Stability against breakup of charges (−1, −1, +1, −2, +3) of masses (10, 10, 5, 3, 1) in a plane

Five point charges move in a continuous plane, with H = Σ pᵢ²/2mᵢ + Σᵢ<ⱼ qᵢqⱼ/rᵢⱼ and ħ = 1. Particles 1 to 5 have charges −1, −1, +1, −2, +3 and masses 10, 10, 5, 3, 1. E is the bottom of the spectrum, at zero total momentum, with identical particles symmetric in space. Labels such as 13 name groups of particles. Is there a bound state, and by how much?

All bounds are rounded outwards (lower ones down, upper ones up), with T and the required −V rounded up. Percentages come from the printed numbers and, except the first trial function's, are rounded down.

By the HVZ theorem the continuum starts at the lowest breakup into two fragments. A trial energy proves binding only against lower bounds on those. A fragment with no attraction counts as 0, and a pair with attraction −g/r and ν = 1/mᵢ + 1/mⱼ has −2g²/ν. Triples are bounded below by a verified local energy (Barta) or by their pairs, and quadruples by a splitting into triples. Upper bounds come from Gaussians or from their own breakups. Rounded outwards:
13, 23: g = 1, ν = 0.3, energy [−6.667, −6.666]
15, 25: g = 3, ν = 1.1, energy [−16.364, −16.363]
34: g = 2, ν = 8/15, energy −15
45: g = 6, ν = 4/3, energy −54
123: [−7.658, −7.590], at least 13% below its pair 13
125: [−31.805, −31.672], at least 93% below its pair 15
134, 234: [−15.024, −15.000], not shown to be below its pair 34
135, 235: [−16.404, −16.363], not shown to be below its pair 15
145, 245: [−60.614, −60.144], at least 11% below its pair 45
345: [−54.093, −54.000], not shown to be below its pair 45
1234: [−15.141, −15.000]
1235: [−34.803, −31.672]
1245: [−66.892, −61.616]
1345, 2345: [−68.134, −62.274]

The breakups, up to symmetry, are:
fragments | their charges | energy
145 + 23 | 0, 0 | [−67.281, −66.810]
1345 + 2 | +1, −1 | [−68.134, −62.274]
1245 + 3 | −1, +1 | [−66.892, −61.616]
123 + 45 | −1, +1 | [−61.658, −61.590]
345 + 12 | +2, −2 | [−54.093, −54.000]
125 + 34 | +1, −1 | [−46.805, −46.672]
1235 + 4 | +2, −2 | [−34.803, −31.672]
134 + 25 | −2, +2 | [−31.388, −31.363]
135 + 24 | +3, −3 | [−16.404, −16.363]
1234 + 5 | −3, +3 | [−15.141, −15.000]
124 + 35 | −4, +4 | 0
The threshold is in [−68.134, −66.810]. If the lowest breakup has oppositely charged fragments, their 1/r tail binds them. So it's enough to get below the breakups whose fragments aren't oppositely charged, which lie at or above −67.281 (145 + 23).

A first trial function is exp(−Σ aᵢⱼrᵢⱼ²), with a₁₃ = a₂₃ = 8.7, a₁₅ = a₂₅ = 0.80, a₃₄ = 1.6, a₄₅ = 31 and the rest zero. Its kinetic energy is Σaν ≈ (2 × 8.7 × 0.3 + 2 × 0.80 × 1.1 + 1.6 × 8/15 + 31 × 4/3) ≈ 49.2. Each ⟨1/r⟩ is √(2π/Ω), where Ω is the pair's resistance in a network of conductances aᵢⱼ: Ω₁₂ = 0.2105, Ω₁₃ = Ω₂₃ = 0.1076, Ω₁₄ = Ω₂₄ = 0.3874, Ω₁₅ = Ω₂₅ = 0.3861, Ω₃₄ = 0.3334, Ω₃₅ = 0.3348, Ω₄₅ = 0.03148. The potential energy is 5.463 − 2 × 7.642 + 4 × 4.027 − 6 × 4.034 − 2 × 4.341 + 3 × 4.332 − 6 × 14.13 ≈ −98.4. The total, about −49.2, is 28% short of −68.134.

Sums of such Gaussians, symmetrized and with every aᵢⱼ locally optimized as a random search adds terms, under a growing cap on their widths, give in ball arithmetic the upper bounds U. Margins are relative, and rounded down.
Gaussians | U | margin below −68.134 | below −66.810 (no proof) | seconds
1 | −51.4 | −24.6% | −23.1% | 0.03
4 | −64.2 | −5.78% | −3.91% | 0.1
12 | −68.3 | 0.243% | 2.23% | 0.6
35 | −69.872 | 2.55% | 4.58% | 1.5
100 | −70.228 | 3.07% | 5.11% | 4.5
300 | −70.286 | 3.15% | 5.20% | 27

U first passes −68.134 with 12 Gaussians. The system is bound, by at least 2.15. A separate splitting of H into triples gives E ≥ −89.02, so the binding energy is at most 22.3.

In the last trial state (⟨1/r⟩ is rounded so as to raise the energy, and ⟨r⟩ is uncertified):
pairs | qᵢqⱼ | ⟨1/r⟩ | ⟨r⟩ | ⟨r⟩ of the pair alone
12 | +1 | 6.7577 | 0.217 | –
13, 23 | −1 | 10.654 | 0.181 | 0.150
14, 24 | +2 | 7.4256 | 0.208 | –
15, 25 | −3 | 9.3384 | 0.202 | 0.183
34 | −2 | 8.8287 | 0.218 | 0.133
35 | +3 | 6.6958 | 0.235 | –
45 | −6 | 17.020 | 0.118 | 0.111
Its potential energy is thus V ≤ −140.56, and its kinetic energy is found to be T ≤ 23.959/m₁ + 23.959/m₂ + 27.097/m₃ + 45.543/m₄ + 44.895/m₅. For other masses the same state, best dilated, gives E ≤ −V²/(4T). That proves binding if it's below each breakup whose fragments don't have opposite charges, since a 1/r tail binds any that do. For a fragment of three or more, lighter particles keep the lower bound, and ones f times as heavy at worst multiply it by f. For example:
change | T | E ≤ | those breakups ≥ | verdict
m₁ × 0.8 | 70.887 | −69.67 | −67.29 (145 + 23) | bound
m₁ × 1.25 | 69.809 | −70.75 | −82.44 (145 + 23) | undecided
m₃ × 0.8 | 71.643 | −68.94 | −66.33 (13 + 245) | bound
m₃ × 1.25 | 69.204 | −71.37 | −68.31 (13 + 245) | bound
m₄ × 0.8 | 74.083 | −66.67 | −67.29 (13 + 245) | undecided
m₄ × 1.25 | 67.251 | −73.44 | −82.44 (13 + 245) | undecided
m₅ × 0.8 | 81.511 | −60.59 | −67.29 (13 + 245) | undecided
m₅ × 1.25 | 61.309 | −80.56 | −82.44 (13 + 245) | undecided
m₁ and m₂ × 0.8 | 71.486 | −69.09 | −66.77 (13 + 245) | bound
m₁ and m₂ × 1.25 | 69.329 | −71.24 | −82.92 (13 + 245) | undecided
At the original masses it's enough that −V ≥ 138.41 > √(4 × 70.288 × 68.134). The repulsions add up to at most 56.55 and can only raise thresholds, so they could all be 3.8% stronger.